Delsarte–Yudin bounds for 68 quaternionic lines on ℍP³ with the Riesz repulsion 1/r⁵

N = 68 lines in quaternionic 4-space act as classical particles. Unit vectors x and y have the distance r = √(1 − |⟨x,y⟩|²). The energy E sums 1/r⁵ over all 2278 pairs, and E₀ is its minimum.

Bounds are rounded outwards (lower ones down, upper ones up). Gaps come from the printed bounds, and shares of the gap are rounded so that they add up.

With t = |⟨x,y⟩|², a pair has f(t) = 1/(1 − t)^(5/2). The zonal polynomials of ℍP³ are P₁ = (4t − 1)/3, P₂ = (15t² − 9t + 1)/7, P₃ = (55t³ − 55t² + 15t − 1)/14, P₄ = (1001t⁴ − 1430t³ + 660t² − 110t + 5)/126, … By the addition theorem, each structure factor S_k = 1 + (1/34) Σ_pairs P_k(t) is a sum of squares. For h = Σ c_k P_k,
E = 2312 c₀ − 34 h(1) + Σ_pairs (f − h) + 34 Σ_(k≥1) c_k S_k,
so E₀ ≥ 2312 c₀ − 34 h(1) if h ≤ f and c₁, c₂, … ≥ 0.

Where should h touch f? The uniform moments are ⟨t^j⟩ = 1/4, 1/12, 1/30, … If S₁ to S_m vanished, a particle's 67 partners would have Σ t^j = 68⟨t^j⟩ − 1 = 16, 14/3, 19/15, … up to j = m. Rule m, the Gauss or Radau quadrature for these sums, puts w partners at each root t of a polynomial. As f's derivatives are nonnegative, its Hermite interpolant there is an h ≤ f. Each has c_k ≥ 0, and proves E₀ ≥ 34 Σ w f. The last column is the rule's own 1 + Σ w P_(m+1)(t), which no real configuration can make negative. All entries are calculated from the unrounded t and w.
m | polynomial | t (w) | f(t) | lower bound | S_(m+1)
1 | 67t − 16 | 0.239 (67) | 1.978 | 4506 | −1.8
2 | t(24t − 7) | 0 (12.14), 7/24 (54.86) | 1.000, 2.368 | 4829.7 | 0.37
At m = 3, 150t² − 27t − 4 has a root outside (0, 1). Rule 2 has S₄ = 1.8, S₅ = 0.54, S₆ = 1.2, S₇ = 0.94, S₈ = 1.1, and nothing negative up to k = 14, so by duality those degrees add nothing.

For an explicit h of degree 2, round the nodes to 0, 0.3, 0.3 (doubled where h is tangent). Calculated unrounded and shown to 4 decimals, f's divided differences are
order 0: 1, 2.4392, 2.4392
order 1: 4.7975, 8.7116
order 2: 13.047
h = 1 + 4.7975t + 13.047t(t − 0.3)
= 1 + 0.8834t + 13.047t²
= 2.3081 + 6.5337 P₁ + 6.0886 P₂.
Here f − h = t(t − 0.3)² f⁽³⁾(ξ)/6 ≥ 0, h(1) = 14.9304 and E₀ ≥ 4828.

The best of 577 numerical descents has, numerically, 68 inequivalent sites, with t from 0.001 to 0.396. Its verified energy gives 4829.7 ≤ E₀ ≤ 4874.4. Random positions average 6075, so the correlation energy (the amount that the upper bound saves) is 1201. Relative to the correlation energy, the gap is 31% at degree 1 and 3.7% at 2.

Of the remaining gap of 44.7, Σ (f − h) supplies 86.5% (all shares are uncertified, and from unrounded values). Here the trial's pairs are assigned to the relaxed optimum's nearest shell in t:
r | partners, relaxed | partners, trial | share of gap
0.842 | 54.9 | 53.74 | 59.4%
1.000 | 12.1 | 13.26 | 27.1%
The S_k supply 13.5%. Forbidding P_k at degree 2 adds the last column to the relative gap. A 0 means zero within the solvers' tolerance.
k | c_k | relaxed S_k | trial S_k | share of gap | loss
1 | 6.43 | 0 | 0.0013 | 0.6% | 213%
2 | 5.87 | 0 | 0.029 | 12.9% | 27%

No slack term can exceed the gap, so a ground state has every r ≥ 0.44 (by interval bounds on the last f − h; the trial's least is 0.777) and S₁ ≤ 44.7/(34c₁) ≤ 0.21.